Completing the square for Li₂He₂H¹⁰⁺ as a piece of the body-centred cubic lattice

Nuclei 1–5, of charges 2, 3, 1, 3, 2, are fixed at (0,0,2), (1,1,1), (2,2,0), (3,3,1) and (4,4,2), in units of 0.5/√3. An electron in ℝ³, at distances r₁, …, r₅ from them, has H = −½Δ − 2/r₁ − 3/r₂ − 1/r₃ − 3/r₄ − 2/r₅ in atomic units. We bound its ground energy E from below by an inequality that holds point by point.

Bounds are rounded outwards (lower ones down, upper ones up). Gaps, and the percentages of them closed, come from the printed numbers.

For any real vector field F, ‖∇ψ + Fψ‖² ≥ 0 shows that E is at least the infimum of W = V + ½div F − ½|F|², V being H's potential. With unit vectors uᵢ pointing away from the nuclei, div uᵢ = 2/rᵢ. So F = 2u₁ + 3u₂ + u₃ + 3u₄ + 2u₅ cancels V exactly, but reaches |F| = 11 far away and proves only E ≥ −60.5.

The point group C₂v makes the sites within {1,5} and {2,4} equivalent. The distances are
site | to 1 | to 2 | to 3 | to 4 | to 5
1 | 0 | 0.5 | 1 | 1.26 | 1.63
2 | 0.5 | 0 | 0.5 | 0.816 | 1.26
3 | 1 | 0.5 | 0 | 0.5 | 1

Keep those cusps but let F = Σ fᵢuᵢ weaken with tᵢ = rᵢ/(rᵢ + 0.8). Then V + ½div F = Σ [(fᵢ − Zᵢ)/rᵢ + ½uᵢ·∇fᵢ], Zᵢ being the charges. Tuning the coefficients, and then searching among round ones nearby, gives
f₁ = 2 − 4.5t₁ − 7t₁² + 0.5t₁t₂ + t₁t₃ + 0.5t₁t₄ + t₁t₅,
f₂ = 3 − 4t₂ + 1.5t₂² + 5t₂t₁ + 3.5t₂t₃ + 4t₂t₄ + 2.5t₂t₅,
f₃ = 1 − 2.5t₃ − 7.5t₃² − 0.5t₃(t₁+t₅) − 1.5t₃(t₂+t₄),
and the others by symmetry. Far away every t is 1, so Σ fᵢ = 2×(−6.5) + 2×15.5 + (−13) = 5 and W = −12.5. At some nearer points, in floating point, with W from the two rounded columns before it:
point | all tᵢ | all fᵢ | V + ½div F | ½F² | W
centroid | 0.51 0.34 0.30 0.34 0.51 | −1.58 3.95 −0.90 3.95 −1.58 | −13.888 | 0.561 | −14.449
midway 1–2 | 0.24 0.24 0.48 0.56 0.64 | 0.90 3.74 −2.76 4.86 −3.06 | −11.349 | 2.219 | −13.568
midway 2–3 | 0.48 0.24 0.24 0.44 0.58 | −1.26 3.67 −0.39 4.13 −2.36 | −13.475 | 1.453 | −14.928
midway 2–4 | 0.52 0.34 0.27 0.34 0.52 | −1.65 3.91 −0.60 3.91 −1.65 | −14.267 | 0.126 | −14.393
midway 1–4 | 0.44 0.24 0.37 0.44 0.56 | −0.78 3.72 −1.56 4.25 −2.10 | −12.922 | 2.797 | −15.719
At a nucleus W stays finite, but can depend on the direction of approach: −14.25 ± 2.58 at 1, −16.22 ± 0.05 at 2 and −16.43 ± 0.64 at 3. The lowest value that a search finds is −17.44, at the distances 1.1, 0.56, 0.098, 0.56, 1.1 from the nuclei. Points prove nothing between them, so interval arithmetic covers space, up to symmetry, with about 100000 boxes, and proves W ≥ −17.5 in all of them and beyond. Hence E ≥ −17.5.

W is concave in the coefficients, so tuning them is a convex problem. The proved floors below come from unrounded coefficients, tuned with a penalty on their size and a margin far away to spare boxes; the last column is the optimum without those, on sample points and uncertified. If ten million boxes give no proof, the penalty is raised, and the table counts only the last try. Gaps are measured from the top of −16.295 ≤ E ≤ −16.270, which 14 Sturmian shells give in 1.1 s.
terms in fᵢ | coefficients | E ≥ | gap/(−E) | boxes | time | optimum
tᵢ | 3 | −23.4 | 44% | 4000 | 0.4 s | −23.3
up to tᵢ² | 6 | −18.9 | 16% | 100000 | 0.4 s | −18.8
up to tᵢ⁴ | 12 | −18.5 | 14% | 50000 | 0.4 s | −17.9
up to tᵢ², tᵢtⱼ | 16 | −16.78 | 3.1% | 5000000 | 15 s | −16.74
up to tᵢ³, tᵢtⱼ | 19 | −16.7 | 2.6% | 8000000 | 23 s | −16.69
up to tᵢ⁴, tᵢtⱼ, tᵢ²tⱼ, tᵢtⱼ² | 42 | −16.43 | 0.98% | 7000000 | 23 s | −16.38

From the optimum −18.8, two more powers of tᵢ close 36% of the gap, and the products tᵢtⱼ instead close 81%. Leaving out one product and its symmetric partners lowers the optimum −16.74 to −17.05 for t₁t₂ (0.5 apart), −16.96 for t₁t₃ (1 apart) and −16.88 for t₂t₃ (0.5 apart), but widens the fourth row's optimal gap by under a fifth for t₁t₄ (1.26 apart), t₁t₅ (1.63 apart) or t₂t₄ (0.816 apart).